Two-dimensional B³⁺: finding a lower bound with a short, complete proof

Electrons 1 and 2 move in the xy plane around a fixed nucleus of charge 5. Their distances from it are a and b, and from each other u, and ∇ acts on the coordinates of both. E is the ground-state energy. In units of 1/5 bohr and 25 hartree
  H = −∇²/2 + V, with V = −1/a − 1/b + 1/(5u).
A large variational calculation gives E ≈ −3.55374 (computed), and the continuum starts at −2. The task is to prove a lower bound without a basis set.

Use Hylleraas's coordinates s = a + b, t = a − b and u. Let p = ab, and let c = (a² + b² − u²)/(2ab) be the cosine of the angle at the nucleus. So V = 1/(5u) − s/p, and the configurations are |t| ≤ u ≤ s. The lowest state is unique and has no nodes, so it is a function of s, t and u that is even in t. With Δ = ∇²,
  |∇s|² = 2, |∇t|² = 2, |∇u|² = 2, ∇s·∇t = 0, ∇s·∇u = s(1 − c)/u, ∇t·∇u = t(1 + c)/u, Δs = s/p, Δt = −t/p, Δu = 2/u.

The local energy of φ = exp(−S) is
  W = Hφ/φ = V + ΔS/2 − |∇S|²/2.
For any state ψ of this form, integration by parts gives ⟨ψ|H − W|ψ⟩ = ∫|∇ψ − ψ∇φ/φ|²/2 ≥ 0, so E ≥ inf W (Barta's inequality). Here S must be finite inside the region. It may have cusps, but no kink across a surface, which would add a delta function to W. To be checked by hand, the proof must be short, so allow at most 50 terms in the numerator of W minus a constant, as one fraction in s, t and u. Limits are for ε → 0⁺. Proved bounds are rounded outwards.

A beam search adds simple terms to S one at a time, within that limit, with constants sized from the variational calculation. At each step it keeps up to three forms of S, judged by their gap to the computed E and the length of the numerator, and in all it tries about 120. The steps below retrace the winning form, and show in hindsight that all but the last fall short of the final bound. Each new term is compared with others that are picked afterwards, from those that do clearly worse, or from the best few of those that are too long for the search.

Start with S = αs, for which
  W = 1/(5u) − α² + (α − 2)s/(2p).
A search over simple configurations finds a few that bound inf W from above.
  At s = 0.5 + ε, t = 0.5, u = 0.5 (electron 2 at the nucleus, in line on the same side of the nucleus), εW tends to C₁ = α − 2, which must not be negative.
  At s = 2/ε, t = 1/ε, u = 2/ε (both far away, in line on opposite sides of the nucleus), W tends to W₁ = −α².
So inf W ≤ W₁ + 4C₁ = −α² + 4α − 8 = −4 − (α − 2)². Whatever the coefficients, that is at most −4.

Some candidates for a term βf, with all the coefficients optimized (computed):
  f | terms in the numerator | best β | inf W
  t²/(2 + s + u) | 57 | no gain (meaning under about 1% of what is left to gain)
  t²/(0.2 + t²) | 25 | no gain
  t²u/s² | 17 | −0.012 | −3.92
  t⁴/s³ | 12 | −0.0058 | −3.93
  u²/(2 + s²) | 44 | no gain
  st²/(s² + t²) | 13 | −0.067 | −3.90
Another candidate within the limit, ln(1 + a) + ln(1 + b), does better at this step. But the winning form has f = st²/(s² + t²), for which Δf = 4s(s⁴ − 7s²t² + 4t⁴)/((s² + t²)²(s² − t²)), so that S = αs + βst²/(s² + t²).
The optimum has α ≈ 1.97 and β ≈ −0.0667. To leave room to round the coefficients, aim for E ≥ −3.93.

Round the coefficients to fractions one at a time, optimizing the rest again. Repeat with larger denominators, and keep the shortest proof found. With S = 59s/30 − st²/(15(s² + t²)),
  ∂S/∂s = 59/30 − t²/(15(s² + t²)) + 2s²t²/(15(s² + t²)²) = (59s⁴ + 120s²t² + 57t⁴)/(30(s² + t²)²)
  ∂S/∂t = 2st³/(15(s² + t²)²) − 2st/(15(s² + t²)) = −2s³t/(15(s² + t²)²)
  ∂S/∂u = 0
  ΔS = 2s(19s⁴ + 44s²t² + 17t⁴)/(5(s² + t²)²(s² − t²))
Multiply W + 3.93 by D = 900u(s² + t²)⁴(s² − t²), which is positive, one part at a time:
  D(V + 3.93) = 180s¹⁰ − 3600s⁹u + 540s⁸t² − 14400s⁷t²u + 360s⁶t⁴ − 21600s⁵t⁴u − 360s⁴t⁶ − 14400s³t⁶u − 540s²t⁸ − 3600st⁸u − 180t¹⁰ + 3537s¹⁰u + 10611s⁸t²u + 7074s⁶t⁴u − 7074s⁴t⁶u − 10611s²t⁸u − 3537t¹⁰u
  DΔS/2 = 3420s⁹u + 14760s⁷t²u + 22320s⁵t⁴u + 14040s³t⁶u + 3060st⁸u
  D|∇S|²/2 = u(59s⁴ + 120s²t² + 57t⁴)²(s² − t²) + 16s⁶t²u(s² − t²)
    = 3481s¹⁰u + 10695s⁸t²u + 6950s⁶t⁴u − 7446s⁴t⁶u − 10431s²t⁸u − 3249t¹⁰u
  N = D(W + 3.93) = 180s¹⁰ − 180s⁹u + 540s⁸t² + 360s⁷t²u + 360s⁶t⁴ + 720s⁵t⁴u − 360s⁴t⁶ − 360s³t⁶u − 540s²t⁸ − 540st⁸u − 180t¹⁰ + 56s¹⁰u − 84s⁸t²u + 124s⁶t⁴u + 372s⁴t⁶u − 180s²t⁸u − 288t¹⁰u
Take out factors that can't be negative in any configuration:
  N = 180s⁹(s − u) + 14s⁴u(s² − t²)³ + 2(270s⁶t² + 180s⁵t²u + 450s⁴t⁴ + 540s³t⁴u + 270s²t⁶ + 360st⁶u + 21s⁸u + 41s⁴t⁴u + 234s²t⁶u + 144t⁸u)(s² − t²) + 180t⁸(su − t²)
In the final forms, every term is a product of squares and of factors that are nonnegative in the allowed ranges, so W ≥ −3.93 everywhere, and E ≥ −3.93.